Density-matrix conditions for 2,2′-bithiophene in the Hubbard model

The molecule is C₈H₆S₂, with the SMILES c1csc(-c2cccs2)c1. Its 10 heavy atoms, numbered in that order, have one π orbital each, and the 11 bonds are 1–2–…–9, 1–10, 4–10 and 5–9. The Hamiltonian is H = −t Σ hᵢⱼ + Σ εᵢnᵢ + U Σ nᵢ↑nᵢ↓, where hᵢⱼ = Σσ (c†ᵢσ cⱼσ + h.c.) hops along a bond. Here t = 1 and U = 4, so energies are in units of t. The site energy εᵢ is −3 on sulfurs 3 and 9, and 0 elsewhere.

We bound E₀, the lowest energy of this finite lattice model with 12 π electrons and any spin, by minimizing ⟨H⟩ under conditions that every two-electron density matrix obeys. The dual solutions are verified in interval arithmetic.

Bounds are rounded outwards (lower ones down, upper ones up). Gaps, gains and their percentages come from the printed numbers.

The Hückel levels are −3.722, −3.556, −1.513, −1.347, −1, −0.332, 0.690, 1.301, 1.544 and 1.934, so 12 free electrons close a shell below a gap of 1.022. The best determinant found, which breaks spin symmetry with |n↑ − n↓| up to 0.75, gives E₀ ≤ −8.652 and a Lanczos vector of spin 0 over 44,100 determinants gives E₀ ≤ −9.855, a correlation energy of 1.203.

Averaged over spin rotations and the symmetry (1↔7, 2↔8, 3↔9, 4↔5, 6↔10), the one- and two-electron density matrices have 1355 distinct entries, which fix ⟨H⟩ and are tied by ⟨Σnᵢ⟩ = 12 and ⟨c†c(Σnᵢ − 12)⟩ = 0. Condition D asks for ⟨A†A⟩ ≥ 0 for every combination A of products cc, which gives blocks of 55 singlet and 45 triplet pairs. Alone, it lets all 66 electron pairs take the ground state of two electrons with the one-body terms divided by 11. That energy is at least −0.6620 for a singlet and −0.6616 for a triplet, so E₀ ≥ 66×(−0.6620) = −43.6920. This puts 6.74 electrons in one orbital.

Q does the same for c†c†, and G for c†c less a constant, with 100 charge and 100 spin operators. T1 and T2 ask for ⟨A†A + AA†⟩ ≥ 0 with A made of ccc or of c†cc, in which three-electron terms cancel. Here their terms lie on at most two atoms or on one of the 14 connected triples. Symmetry splits the blocks further.

conditions | largest block | seconds | E₀ ≥ | gap/correlation energy
DQ | 30 | 2.4 | −11.975 | 176%
DG | 50 | 7.0 | −10.510 | 54%
DQG | 50 | 7.7 | −10.091 | 20%
DQG + T1 | 59 | 9.1 | −10.018 | 14%
DQG + T2 terms within a bond | 50 | 7.8 | −10.089 | 19%
DQG + T2 terms on any two atoms | 140 | 12 | −10.002 | 12%
DQG + T1 + T2 | 182 | 22 | −9.936 | 6.7%

The optima found violate the missing conditions by these lowest eigenvalues, for A with a unit vector of coefficients over distinct products of spin orbitals.

optimum | Q (singlet, triplet) | G (charge, spin) | T1 (spin ½, 3/2) | T2 (spin ½, 3/2)
D | −5.0, −5.0 | −30, −34 | −4.9, −2.2 | −27, −27
DQ | imposed | −0.51, −0.51 | −0.12, −0.059 | −0.53, −0.46
DG | −0.11, −0.034 | imposed | −0.044, −0.0023 | −0.090, −0.048
DQG | imposed | imposed | −0.014, −0.0087 | −0.023, −0.021
DQG + T1 | imposed | imposed | imposed | −0.018, −0.020

A most violated T2 operator at the DQG optimum has 31%, 62% and 7% of its weight on one, two and three atoms. Of the 0.155 that T1 and T2 gain together, T1 alone brings 47% and T2 within bonds 1%. Taking one block out of DQG lowers its unrounded bound by 0.300 for Q's singlets, 0.285 for G's spin block, 0.153 for G's charge block, 0.046 for D's singlets and 0.017 for Q's triplets, and by under 0.001 for D's triplets. Some of the uncertified optimal moments compare with the symmetry-averaged trial state's as follows.

moment | DQ | DQG | all five | trial state
⟨n₁⟩ | 1.069 | 1.067 | 1.065 | 1.065
⟨n₂⟩ | 1.067 | 1.060 | 1.057 | 1.055
⟨n₃⟩ | 1.720 | 1.750 | 1.752 | 1.756
⟨n₄⟩ | 1.069 | 1.058 | 1.059 | 1.057
⟨n₆⟩ | 1.074 | 1.066 | 1.067 | 1.068
⟨n₁↑n₁↓⟩ | 0.108 | 0.149 | 0.153 | 0.155
⟨n₂↑n₂↓⟩ | 0.109 | 0.140 | 0.143 | 0.144
⟨n₃↑n₃↓⟩ | 0.721 | 0.753 | 0.757 | 0.762
⟨n₄↑n₄↓⟩ | 0.112 | 0.154 | 0.163 | 0.165
⟨n₆↑n₆↓⟩ | 0.112 | 0.143 | 0.153 | 0.157
⟨h₁₂⟩ | 1.326 | 1.208 | 1.231 | 1.262
⟨h₁,₁₀⟩ | 1.007 | 0.980 | 0.954 | 0.929
⟨h₂₃⟩ | 0.811 | 0.748 | 0.751 | 0.748
⟨h₃₄⟩ | 0.773 | 0.723 | 0.732 | 0.733
⟨h₄₅⟩ | 0.658 | 0.776 | 0.724 | 0.655
⟨S₁·S₂⟩ | −0.808 | −0.406 | −0.402 | −0.416
⟨S₁·S₁₀⟩ | −0.492 | −0.270 | −0.241 | −0.224
⟨S₂·S₃⟩ | −0.169 | −0.071 | −0.074 | −0.072
⟨S₃·S₄⟩ | −0.148 | −0.064 | −0.065 | −0.065
natural occupation 5 | 1.863 | 1.796 | 1.806 | 1.803
natural occupation 6 | 1.863 | 1.676 | 1.704 | 1.724
natural occupation 7 | 0.164 | 0.350 | 0.302 | 0.269
natural occupation 8 | 0.138 | 0.206 | 0.201 | 0.203

As the electron number N varies, the first three rungs give these lower bounds.

N | best determinant | trial spin | E₀ ≤ | DQ | DG | DQG | last gap/correlation energy
10 | −11.576 | 0 | −13.000 | −15.348 | −13.766 | −13.479 | 34%
11 | −10.276 | 1/2 | −11.591 | −14.074 | −12.466 | −12.098 | 39%
12 | −8.652 | 0 | −9.855 | −11.975 | −10.510 | −10.091 | 20%
13 | −5.298 | 1/2 | −6.509 | −8.322 | −7.681 | −6.889 | 31%
14 | −1.834 | 0 | −2.872 | −4.126 | −4.195 | −3.061 | 18%